The magnetization curve of a spin-½ Heisenberg strip with three sites, two pentagons and one hexagon per cell

Each cell n ∈ ℤ has spins aₙ, bₙ and cₙ of length ½ (ħ = 1), and

H = H₀ − h Sᶻ_total, with H₀ = Σₙ [aₙ·bₙ + aₙ·cₙ + aₙ·bₙ₊₁ + bₙ·cₙ₊₁ + cₙ·aₙ₊₂].

Bound M, the ground state's Sᶻ per cell, for h ≥ 0.

Bounds on energies, M and h are rounded outwards (lower ones down, upper ones up). Widths come from the printed bounds.

Let e(h) be the ground-state energy per cell. At h = 2, the translates of

K = 0.62 a₁·b₁ + 0.38 a₂·b₂ + 0.68 a₁·c₁ + 0.32 a₂·c₂ + a₁·b₂ + b₁·c₂ + c₁·a₃ − 1.06 aᶻ₁ − 0.26 aᶻ₂ − 0.68 aᶻ₃ − 1.14 bᶻ₁ − 0.86 bᶻ₂ − cᶻ₁ − cᶻ₂

add up to H. The lowest sectors of K begin at −2.254 for total Sᶻ = −½ (35 states), −2.606 for ½ (35), −2.6071 for 3/2 (21) and −2.456 for 5/2 (7). So e(2) ≥ −2.608.

Below, L ≤ e comes in the same way from clusters of up to ten spins, with the best added operator that cancels between translates. These are separate certificates, which are not printed, and L(2) = −2.399 improves on the bound from K. A matrix-product state with ⟨H₀⟩ ≤ ε and magnetization m (both rounded safely) gives e ≤ U = ε − hm, rounded up. Reversing all spins shows that M ≥ 0 for h > 0. A ground state at h is a trial state at h′, so (h′ − h)M ≤ U(h) − L(h′), and the best h′ on each side gives the last column. A cluster certificate proves M = 1.5 for h > 3.090.

h | ε | m | U | L | proved M
0 | −1.4895 | 0 | −1.4895 | −1.752 | within ±0.39
0.25 | −1.4806 | 0.0702 | −1.4981 | −1.758 | 0 to 0.49
0.5 | −1.4367 | 0.1814 | −1.5274 | −1.779 | 0 to 0.57
0.75 | −1.2754 | 0.5 | −1.6504 | −1.816 | 0 to 0.59
1 | −1.2754 | 0.5 | −1.7754 | −1.872 | 0.02 to 0.62
1.25 | −1.2754 | 0.5 | −1.9004 | −1.98 | 0.16 to 0.67
1.5 | −1.2754 | 0.5 | −2.0254 | −2.104 | 0.30 to 0.74
1.75 | −1.0734 | 0.6199 | −2.1582 | −2.237 | 0.38 to 0.81
2 | −0.9448 | 0.6889 | −2.3226 | −2.399 | 0.45 to 0.88
2.25 | −0.7928 | 0.7601 | −2.503 | −2.574 | 0.53 to 0.98
2.5 | −0.4706 | 0.895 | −2.7081 | −2.759 | 0.62 to 1.14
2.75 | 0.0394 | 1.0887 | −2.9545 | −2.991 | 0.78 to 1.30
3 | 0.6964 | 1.3181 | −3.2579 | −3.278 | 1.06 to 1.47
3.25 | 1.25 | 1.5 | −3.625 | −3.625 | 1.5

The trial states stay at m ≈ 1/2 (1/3 of saturation) from h = 0.75 to 1.5, but with U − L up to 0.1656 there, M is held only loosely. The trial state at h = 0.75 has, averaged over n, ⟨aᶻₙ⟩ = −0.243, ⟨bᶻₙ⟩ = 0.365, ⟨cᶻₙ⟩ = 0.378, ⟨aₙ·bₙ⟩ = −0.350, ⟨aₙ·cₙ⟩ = −0.318, ⟨aₙ·bₙ₊₁⟩ = −0.359, ⟨bₙ·cₙ₊₁⟩ = 0.113 and ⟨cₙ·aₙ₊₂⟩ = −0.361.

At h = 1.25, the rows 0.75 and 2 give (−1.816 + 1.9004)/0.5 ≤ M ≤ (−1.9004 + 2.399)/0.75. That interval depends on the cluster (a run of sites in the order a₁, b₁, c₁, a₂, …) as follows. The row a₁…a₃ beats the −2.608 of K on the same cluster, because K has only simple weights and no other added operator.

best of up to three clusters of each length, by the sum of both L | L(0.75) | L(2) | M(1.25) | width, as a part of saturation | time
a₁…a₃ | −2.288 | −2.515 | 0 to 0.82 | 55% | 0.2 s
c₁…a₄ | −2.285 | −2.485 | 0 to 0.78 | 52% | 0.3 s
c₁…b₄ | −1.903 | −2.444 | 0 to 0.73 | 49% | 2 s
first table (up to 10 spins) | −1.816 | −2.399 | 0.16 to 0.67 | 34% | 12 s

The rounded table can't prove an exactly flat plateau, but it limits how wide one can be. A state of magnetization M has ⟨H₀⟩ ≥ L + hM for every row of the first table. To be a ground state it must lie at or below every trial energy, which is possible only between the fields listed here for chosen values of M.

M | ⟨H₀⟩ ≥ | lowest h | highest h
0 | −1.752 | 0 | (−1.2754 + 1.752)/0.5 ≤ 0.96
1/2 | −1.354 | (−1.354 + 1.4806)/(0.5 − 0.0702) ≥ 0.29 | (−0.7928 + 1.354)/(0.7601 − 0.5) ≤ 2.16
1 | −0.241 | (−0.241 + 0.7928)/(1 − 0.7601) ≥ 2.30 | (0.6964 + 0.241)/(1.3181 − 1) ≤ 2.95